Two-electron density-matrix bounds for the pentadienyl radical (C₅H₇), (9e, 9o)

The model geometry is planar C2v, with these bond lengths in Å: C1–C2, C4–C5 1.35; C2–C3, C3–C4 1.40; C1–H1, C5–H6 1.08; C1–H2, C5–H7 1.08; C2–H3, C4–H5 1.08; C3–H4 1.08. Angles: C4–C3–C2 124°, C1–C2–C3 124°, H3–C2–C3 117°, H1–C1–C2 121°, H2–C1–C2 122°. Dihedrals: C4–C3–C2–C1 180°, H1–C1–C2–C3 0°. H is the Coulomb Hamiltonian of 9 electrons in the 9 natural orbitals of a ²B₁ CASSCF/cc-pVDZ solution, with 14 inner orbitals (8 a₁, 6 b₂) kept full. This finite model is defined by its integrals in double precision, and its lower bounds say nothing about the continuum.

Orbitals (C2v labels; main atomic weights):
1 (a₁), 2 (b₂): σ(C1–H2, C5–H7); H2/H7 1s 44%, C1/C5 2p 40%
3 (b₁): π(C–C); C2/C4 2p 50%, C3 2p 27%
4 (a₂): π(C1–C2, C4–C5); C1/C5 2p 50%, C2/C4 2p 49%
5 (b₁): nonbonding π; C1/C5 2p 54%, C3 2p 43%
6 (a₂): π*(C1–C2, C4–C5); C2/C4 2p 50%, C1/C5 2p 49%
7 (b₁): π*(C–C); C2/C4 2p 50%, C3 2p 28%
8 (a₁): σ*(C1–H2, C5–H7); H2/H7 1s 54%, C1/C5 2p 25%
9 (b₂): σ*(C1–H2, C5–H7); H2/H7 1s 53%, C1/C5 2p 25%

The determinant Φ with occupations |222210000⟩ and unpaired spins up lies at −193.3502 hartree. E is H's lowest doublet eigenvalue, in millihartree (mEh) from there, and −E will be called the correlation energy. How closely does each positivity condition bound E, and what does it forbid?

Energy bounds are rounded outwards (lower ones down, upper ones up). The gaps and percentages that follow come from the printed numbers, and are rounded down where marked ≥.

⟨H⟩ is linear in the one- and two-electron density matrices (the moments), so its minimum under conditions that every state obeys is a lower bound, here certified in interval arithmetic. The minimizing moments are called the optimum. With annihilators a, occupations n = a†a and their total N, ⟨B†B⟩ ≥ 0 for any linear combination B of monomials aa (D), a†a† (Q) or a†a (G). For aaa (T1) or a†aa (T2), the three-electron terms cancel in ⟨B†B + BB†⟩ ≥ 0. With S_z = S = 1/2, the sum rules are ⟨X(N↑ − 5)⟩ = ⟨X(N↓ − 4)⟩ = ⟨XS₊⟩ = 0 for X = 1 or a†a. They fix 10 ↑↑, 20 ↑↓ and 6 ↓↓ electron pairs, and 6, 20 and 10 hole pairs. The 1,263 distinct moments fill blocks of these sizes.
operators | A₁ | A₂ | B₁ | B₂
D, Q, ΔS_z = 0 | 21 | 20 | 20 | 20
D, Q, ΔS_z = ±1 | 6 | 10 | 10 | 10
G, ΔS_z = 0 | 42 | 40 | 40 | 40
G, ΔS_z = ±1 | 21 | 20 | 20 | 20
T1, ΔS_z = ±1/2 | 82 | 82 | 78 | 82
T1, ΔS_z = ±3/2 | 22 | 22 | 18 | 22
T2, ΔS_z = ±1/2 | 264 | 264 | 261 | 264
T2, ΔS_z = ±3/2 | 82 | 82 | 78 | 82

H couples Φ by V = 78 mEh to a function with occupations |222111000⟩ that lies Δ = 416 above it, so those two alone reach about Δ/2 − √(V² + Δ²/4) = −14. Full CI (2,220 ²B₁ functions) gives a state Ψ with the leading weights |222210000⟩ 0.860, |222111000⟩ 0.044, |221210100⟩ 0.022, |221111100⟩ 0.016, |222012000⟩ 0.015, |112210011⟩ 0.0070 and occupations 1.981, 1.981, 1.935, 1.887, 1.001, 0.115, 0.062, 0.019, 0.019. Ψ proves E ≤ −106.1737 and is numerically exact, so a lower bound's gap to that is its own slack. Among cheaper upper bounds, CISD (119 functions) gives −97.6, CISDT (539 functions) gives −102.7 and CISDTQ (1,299 functions) gives −105.96, with excitations counted by orbital occupations.

In the ladder, Pauli caps each spin orbital at one electron. An eigenvalue is the least value of a condition's mean square over B with coefficients of norm 1, and the last column has those below −10⁻⁵ of the next two conditions, at each optimum.
conditions | E ≥ | gap | gap over −E | seconds | eigenvalues
D | −7631 | 7524.8263 | 7087% | 0.9 | Q −3.5, G −16
D+Pauli | −5027 | 4920.8263 | 4635% | 0.8 | Q −1.0, G −6.5
DQ | −1686 | 1579.8263 | 1488% | 0.8 | G −3.0, T1 −0.50
DG | −117.29 | 11.1163 | 10% | 1.0 | Q −0.025, T1 −0.026
DQG | −113.40 | 7.2263 | 6.8% | 1.0 | T1 −0.0074, T2 −0.014
DQG+T1 | −107.401 | 1.2273 | 1.2% | 2.3 | T2 −0.0022
DQG+T2 | −106.2870 | 0.1133 | 0.11% | 16 | –
DQG+T1+T2 | −106.2868 | 0.1131 | 0.11% | 18 | –

D alone lets orbital 1 [σ(C1–H2, C5–H7)] hold 4.36 electrons, and Pauli closes 35% of the D gap.

The D+Pauli optimum violates Q, for example on orbitals 1, 2 [σ(C1–H2, C5–H7)]. For B = a†₁↓a†₂↓, B†B = (1−n₁↓)(1−n₂↓) = 1 − n₁↓ − n₂↓ + n₁↓n₂↓ has the rounded mean 0.000 in Ψ, but −0.947 in that optimum. In all, Q closes 68% of the D+Pauli gap. Imposing this inequality alone gains next to nothing. All of Q on these 2 orbitals gives E ≥ −3979, or 31% of the gain from Q.

The DQ optimum violates G, for example on orbitals 2 [σ(C1–H2, C5–H7)] and 6 [π*(C1–C2, C4–C5)]. For B = a†₂↑a₆↑, B†B = (1−n₂↑)n₆↑ = n₆↑ − n₂↑n₆↑ has the mean 0.001 in Ψ, but −0.995 in that optimum. In all, G closes 99.5% of the DQ gap. Imposing this inequality alone gains next to nothing. All of G on these 2 orbitals gains next to nothing.

The DG optimum violates Q, for example on orbitals 1, 2 [σ(C1–H2, C5–H7)], 4 [π(C1–C2, C4–C5)], 5 [nonbonding π] and 6 [π*(C1–C2, C4–C5)]. Take B₁ = a†₅↓a†₆↑, B₂ = a†₄↓a†₅↑ and B₃ = a†₁↑a†₂↓.
rounded mean of | Ψ | DG
B₁†B₁ = (1−n₅↓)(1−n₆↑) = 1 − n₅↓ − n₆↑ + n₅↓n₆↑ | 0.907 | 0.911
B₂†B₂ = (1−n₄↓)(1−n₅↑) = 1 − n₄↓ − n₅↑ + n₄↓n₅↑ | 0.033 | 0.034
B₃†B₃ = (1−n₁↑)(1−n₂↓) = 1 − n₁↑ − n₂↓ + n₁↑n₂↓ | 0.004 | 0.007
B₁†B₂ = a₆↑a₅↓a†₄↓a†₅↑ = a†₄↓a†₅↑a₆↑a₅↓ | −0.164 | −0.168
B₁†B₃ = a₆↑a₅↓a†₁↑a†₂↓ = a†₁↑a†₂↓a₆↑a₅↓ | −0.006 | −0.035
B₂†B₃ = a₅↑a₄↓a†₁↑a†₂↓ = a†₁↑a†₂↓a₅↑a₄↓ | 0.002 | −0.005
For B = B₁ + 4B₂ + 3B₃, the last column gives ⟨B†B⟩ = 0.911 + 16×0.034 + 9×0.007 − 8×0.168 − 6×0.035 − 24×0.005 = −0.156, against 0.171 in Ψ. In all, Q closes 35% of the DG gap. Imposing this 3×3 block alone gains next to nothing. All of Q on these 5 orbitals gives E ≥ −117.12, or 4.4% of the gain from Q.

The DQG optimum violates T1, for example on orbitals 1, 2 [σ(C1–H2, C5–H7)], 6 [π*(C1–C2, C4–C5)] and 8, 9 [σ*(C1–H2, C5–H7)]. Take B₁ = a₉↑a₆↑a₁↑ and B₂ = a₈↑a₆↑a₂↑ (braces are anticommutators).
rounded mean of | Ψ | DQG
{B₁†, B₁} = n₁↑n₆↑n₉↑ + (1−n₁↑)(1−n₆↑)(1−n₉↑) = 1 − n₁↑ − n₆↑ − n₉↑ + n₁↑n₆↑ + n₁↑n₉↑ + n₆↑n₉↑ | 0.0045 | 0.0002
{B₂†, B₂} = n₂↑n₆↑n₈↑ + (1−n₂↑)(1−n₆↑)(1−n₈↑) | 0.0045 | −0.0001
{B₁†, B₂} = [n₆↑ + (1−n₆↑)]a†₁↑a†₉↑a₈↑a₂↑ = a†₁↑a†₉↑a₈↑a₂↑ | −0.0043 | −0.0026
The last column's −0.0001 for B₂ is already impossible, and the cross term makes it worse. For B = B₁ + B₂, ⟨B†B + BB†⟩ = 0.0002 − 0.0001 − 2×0.0026 = −0.0051, against 0.0004 in Ψ. In all, T1 closes 83% of the DQG gap. Imposing this 2×2 block alone gives E ≥ −113.31, or 1.5% of the gain from T1. All of T1 on these 5 orbitals gives E ≥ −113.16, or 4.0% of that gain.

The DQG optimum violates T2, for example on orbitals 1, 2 [σ(C1–H2, C5–H7)] and 4 [π(C1–C2, C4–C5)]. Take B₁ = a†₁↑a₄↓a₁↓ and B₂ = a†₂↑a₄↓a₂↓.
rounded mean of | Ψ | DQG
{B₁†, B₁} = (1−n₁↑)n₁↓n₄↓ + n₁↑(1−n₁↓)(1−n₄↓) = n₁↑ − n₁↑n₁↓ − n₁↑n₄↓ + n₁↓n₄↓ | 0.0045 | 0.0006
{B₂†, B₂} = (1−n₂↑)n₂↓n₄↓ + n₂↑(1−n₂↓)(1−n₄↓) | 0.0045 | −0.0007
{B₁†, B₂} = [n₄↓ + (1−n₄↓)]a†₁↓a†₂↑a₂↓a₁↑ = a†₁↓a†₂↑a₂↓a₁↑ | −0.0041 | −0.0027
The last column's −0.0007 for B₂ is already impossible, and the cross term makes it worse. For B = B₁ + B₂, ⟨B†B + BB†⟩ = 0.0006 − 0.0007 − 2×0.0027 = −0.0055, against 0.0008 in Ψ. In all, T2 closes 98% of the DQG gap. Imposing this 2×2 block alone gives E ≥ −113.37, or 0.4% of the gain from T2. All of T2 on these 3 orbitals gives E ≥ −113.37, or 0.4% of that gain.

The DQG+T1 optimum violates T2, for example on orbitals 1, 2 [σ(C1–H2, C5–H7)] and 8, 9 [σ*(C1–H2, C5–H7)]. Take B₁ = a†₂↑a₉↓a₂↓, B₂ = a†₂↑a₈↓a₁↓, B₃ = a†₁↑a₈↓a₂↓ and B₄ = a†₁↑a₉↓a₁↓.
rounded mean of | Ψ | DQG+T1
{B₁†, B₁} = (1−n₂↑)n₂↓n₉↓ + n₂↑(1−n₂↓)(1−n₉↓) = n₂↑ − n₂↑n₂↓ − n₂↑n₉↓ + n₂↓n₉↓ | 0.005294 | 0.004771
{B₂†, B₂} = n₁↓(1−n₂↑)n₈↓ + (1−n₁↓)n₂↑(1−n₈↓) | 0.005258 | 0.004711
{B₃†, B₃} = (1−n₁↑)n₂↓n₈↓ + n₁↑(1−n₂↓)(1−n₈↓) | 0.005252 | 0.004629
{B₄†, B₄} = (1−n₁↑)n₁↓n₉↓ + n₁↑(1−n₁↓)(1−n₉↓) | 0.005201 | 0.004591
{B₁†, B₂} = [(1−n₂↑) + n₂↑]a†₂↓a†₉↓a₈↓a₁↓ = a†₂↓a†₉↓a₈↓a₁↓ | −0.004422 | −0.004198
{B₁†, B₃} = −[n₂↓ + (1−n₂↓)]a†₁↑a†₉↓a₈↓a₂↑ = −a†₁↑a†₉↓a₈↓a₂↑ | 0.004107 | 0.004053
{B₁†, B₄} = [n₉↓ + (1−n₉↓)]a†₁↑a†₂↓a₂↑a₁↓ = a†₁↑a†₂↓a₂↑a₁↓ | −0.004072 | −0.003452
{B₂†, B₃} = −[n₈↓ + (1−n₈↓)]a†₁↑a†₁↓a₂↓a₂↑ = −a†₁↑a†₁↓a₂↓a₂↑ | −0.004068 | −0.003554
{B₂†, B₄} = −[n₁↓ + (1−n₁↓)]a†₁↑a†₈↓a₉↓a₂↑ = −a†₁↑a†₈↓a₉↓a₂↑ | 0.004047 | 0.004107
{B₃†, B₄} = [(1−n₁↑) + n₁↑]a†₂↓a†₈↓a₉↓a₁↓ = a†₂↓a†₈↓a₉↓a₁↓ | −0.004373 | −0.004091
For B = B₁ + B₂ − B₃ − B₄, the last column gives ⟨B†B + BB†⟩ = 0.004771 + 0.004711 + 0.004629 + 0.004591 − 2×0.004198 − 2×0.004053 + 2×0.003452 + 2×0.003554 − 2×0.004107 − 2×0.004091 = −0.000184, against 0.003387 in Ψ. In all, T2 closes 91% of the DQG+T1 gap. Imposing this 4×4 block alone gains next to nothing. All of T2 on these 4 orbitals gains next to nothing.

The optima's moments, here and above, are uncertified. In this selection, n with no arrow counts both spins, and S is an orbital's spin.
rounded mean of | Ψ | DQG+T1+T2 | DQG+T1 | DQG | DQ
n₁, n₂ | 1.981 | 1.981 | 1.980 | 1.979 | 1.000
n₃ | 1.935 | 1.935 | 1.936 | 1.934 | 1.216
n₄ | 1.887 | 1.887 | 1.885 | 1.880 | 1.000
n₅ | 1.001 | 1.001 | 1.002 | 1.001 | 1.008
n₆ | 0.115 | 0.115 | 0.116 | 0.121 | 1.000
n₇ | 0.062 | 0.062 | 0.062 | 0.065 | 0.776
n₈ | 0.019 | 0.019 | 0.019 | 0.020 | 1.000
n₉ | 0.019 | 0.019 | 0.019 | 0.021 | 1.000
a†₆↑a†₆↓a₄↓a₄↑ | −0.121 | −0.121 | −0.122 | −0.121 | 0.001
a†₇↑a†₇↓a₃↓a₃↑ | −0.067 | −0.068 | −0.071 | −0.081 | −0.037
a†₆↑a†₆↓a₃↓a₃↑ | −0.055 | −0.055 | −0.054 | −0.063 | 0.000
S₄·S₅ | −0.022 | −0.022 | −0.022 | −0.022 | 0.008
S₅·S₆ | −0.022 | −0.022 | −0.022 | −0.023 | 0.007

So −106.2868 ≤ E ≤ −106.1737. CISD provably holds at least 97.6/113.40 ≥ 86.0% of the correlation energy by DQG, and 97.6/106.2868 ≥ 91.8% by DQG+T1+T2.